Lowest subband of a wire with a stepped section with 150 meV barriers

In this cross-section the outer rectangles reach to infinity. The inner columns are 5, 8 and 4 nm wide, and the inner rows, from the top, 8, 3 and 8 nm high.

  1    2    3    4    5
  6   [7]   8   [9]  10
 11  [12] [13] [14]  15
 16  [17]  18  [19]  20
 21   22   23   24   25

Brackets mark the well material, with V = 0 and effective mass m = 0.067. Elsewhere V = 150 meV and m = 0.084. Bound the lowest level E of −∇·c∇ + V in the plane, where c = (38.1/m) meV·nm². Then bound the probabilities of some well-occupied rectangles.

Bounds, including those on probabilities, are rounded outwards (lower ones down, upper ones up). Gaps and the probabilities' ranges come from the printed bounds.

In meV and nm, c = 568.7 in the well and 453.6 outside. Motion along any one column or row costs at least that line's one-dimensional lowest level ε.

line | well widths | ε ≥
column 1, 6, 11, 16, 21 | no well | 150
column 2, 7, 12, 17, 22 | 19 nm | 10.2
column 3, 8, 13, 18, 23 | 3 nm | 93.3
column 4, 9, 14, 19, 24 | 19 nm | 10.2
column 5, 10, 15, 20, 25 | no well | 150
row 1, 2, 3, 4, 5 | no well | 150
row 6, 7, 8, 9, 10 | 5 nm and 4 nm | 61.2
row 11, 12, 13, 14, 15 | 17 nm | 12.2
row 16, 17, 18, 19, 20 | 5 nm and 4 nm | 61.2
row 21, 22, 23, 24, 25 | no well | 150

With ε as the potential along the other axis, and the smaller c throughout, the adiabatic bound is E ≥ 58.1 by columns and 53.8 by rows. Hard walls around a 5×19 nm rectangle give E ≤ 568.7×386π²/9025 ≤ 240.1, too high to show binding.

Hersch's method gives each shared border its own number p, and adds p∫ψ² over that border to the energy on one side and −p∫ψ² on the other, which changes nothing in total. Each rectangle then separates into intervals with these Robin coefficients at their ends (c∂ψ/∂n + pψ = 0), and E is at least the lowest rectangle's level. The table gives each interval's two coefficients and its ground state, with rounded constants and coordinates measured within the rectangle, and adds up the exact levels, each rounded down.

rectangle | x ends: ground state | y ends: ground state | level ≥
1 | (open, −124): exp(0.273x) | (−156, open): exp(−0.344y) | 150 − 33.9 − 53.7 = 62.4
2 | (124, 152): cos(0.310x − 0.72) | (−244, open): exp(−0.538y) | 150 + 43.4 − 131.3 = 62.1
3 | (−152, −101): cosh(0.347(8−x) − 0.76) | (−122, open): exp(−0.269y) | 150 − 54.7 − 32.9 = 62.4
4 | (101, 112): cos(0.318x − 0.61) | (−246, open): exp(−0.542y) | 150 + 45.8 − 133.5 = 62.3
5 | (−112, open): exp(−0.247x) | (−165, open): exp(−0.364y) | 150 − 27.7 − 60.1 = 62.2
6 | (open, −207): exp(0.456x) | (−12, 156): sin(0.127(8−y) + 0.35) | 150 − 94.5 + 7.2 = 62.7
7 | (207, 149): cos(0.312x − 0.86) | (−30, 244): sin(0.109(8−y) + 0.25) | 55.3 + 6.7 = 62.0
8 | (−149, −102): cosh(0.342(8−x) − 0.79) | (−125, 122): cosh(0.276(8−y) + 2.2) | 150 − 53.1 − 34.5 = 62.4
9 | (102, 207): cos(0.332x − 0.50) | (−56, 246): sinh(0.0210(8−y) + 0.049) | 62.6 − 0.3 = 62.3
10 | (−207, open): exp(−0.456x) | (−16, 165): sin(0.121(8−y) + 0.32) | 150 − 94.5 + 6.6 = 62.1
11 | (open, −208): exp(0.459x) | (12, 12): cos(0.132y − 0.20) | 150 − 95.4 + 7.8 = 62.4
12 | (208, 76): cos(0.275x − 0.93) | (30, 30): cos(0.185y − 0.28) | 43.1 + 19.4 = 62.5
13 | (−76, 22): cosh(0.149(8−x) + 0.27) | (125, 125): cos(0.363y − 0.54) | −12.7 + 74.9 = 62.2
14 | (−22, 211): sin(0.216(4−x) + 0.53) | (56, 56): cos(0.250y − 0.38) | 26.6 + 35.5 = 62.1
15 | (−211, open): exp(−0.465x) | (16, 16): cos(0.152y − 0.23) | 150 − 98.2 + 10.4 = 62.2
16 | (open, −207): exp(0.456x) | (156, −12): sin(0.127y + 0.35) | 150 − 94.5 + 7.2 = 62.7
17 | (207, 149): cos(0.312x − 0.86) | (244, −30): sin(0.109y + 0.25) | 55.3 + 6.7 = 62.0
18 | (−149, −102): cosh(0.342(8−x) − 0.79) | (122, −125): cosh(0.276y + 2.2) | 150 − 53.1 − 34.5 = 62.4
19 | (102, 207): cos(0.332x − 0.50) | (246, −56): sinh(0.0210y + 0.049) | 62.6 − 0.3 = 62.3
20 | (−207, open): exp(−0.456x) | (165, −16): sin(0.121y + 0.32) | 150 − 94.5 + 6.6 = 62.1
21 | (open, −124): exp(0.273x) | (open, −156): exp(0.344y) | 150 − 33.9 − 53.7 = 62.4
22 | (124, 152): cos(0.310x − 0.72) | (open, −244): exp(0.538y) | 150 + 43.4 − 131.3 = 62.1
23 | (−152, −101): cosh(0.347(8−x) − 0.76) | (open, −122): exp(0.269y) | 150 − 54.7 − 32.9 = 62.4
24 | (101, 112): cos(0.318x − 0.61) | (open, −246): exp(0.542y) | 150 + 45.8 − 133.5 = 62.3
25 | (−112, open): exp(−0.247x) | (open, −165): exp(0.364y) | 150 − 27.7 − 60.1 = 62.2

Hence E ≥ 62.0, set by rectangles 7 and 17. Subdividing tightens this. Each row below uses the optimal p on its grid for the lower bound, and Rayleigh–Ritz with piecewise biquadratic functions for the upper one. Those end in exponential tails.

parts per inner side | per open side | numbers p | lower | upper | gap/upper | time
1 | 1 | 40 | 62.32 | 63.78 | 2.3% | 8 ms
2 | 2 | 180 | 62.79 | 63.39 | 0.95% | 20 ms
4 | 4 | 760 | 63.14 | 63.30 | 0.25% | 80 ms
8 | 8 | 3120 | 63.244 | 63.283 | 0.062% | 0.3 s
16 | 17 | 13284 | 63.2716 | 63.2812 | 0.015% | 1.7 s

Against 63.2812, the adiabatic 58.1 is 8.2% too low, Hersch's 62.0 is 2.0% too low, and the hard-wall value is 3.79 times as high.

Add a potential ±v where the ground state has probability P. As a trial state it gives E(±v) ≤ E ± vP, so with E ≤ 63.2812, Hersch's lower bounds on E(+v) and E(−v) confine P.

place | v | E(+v) ≥ | E(−v) ≥ | proved range of P | best trial state
7 | 2 | 63.6759 | 62.7899 | 19.7% to 24.6% | 22.1%
12 | 5 | 64.1297 | 62.3135 | 16.9% to 19.4% | 18.2%
13 | 5 | 63.7613 | 62.6912 | 9.6% to 11.8% | 10.6%
8 | 5 | 63.5485 | 62.9242 | 5.3% to 7.2% | 6.3%
the barrier | 5 | 64.2936 | 62.1647 | 20.2% to 22.4% | 21.3%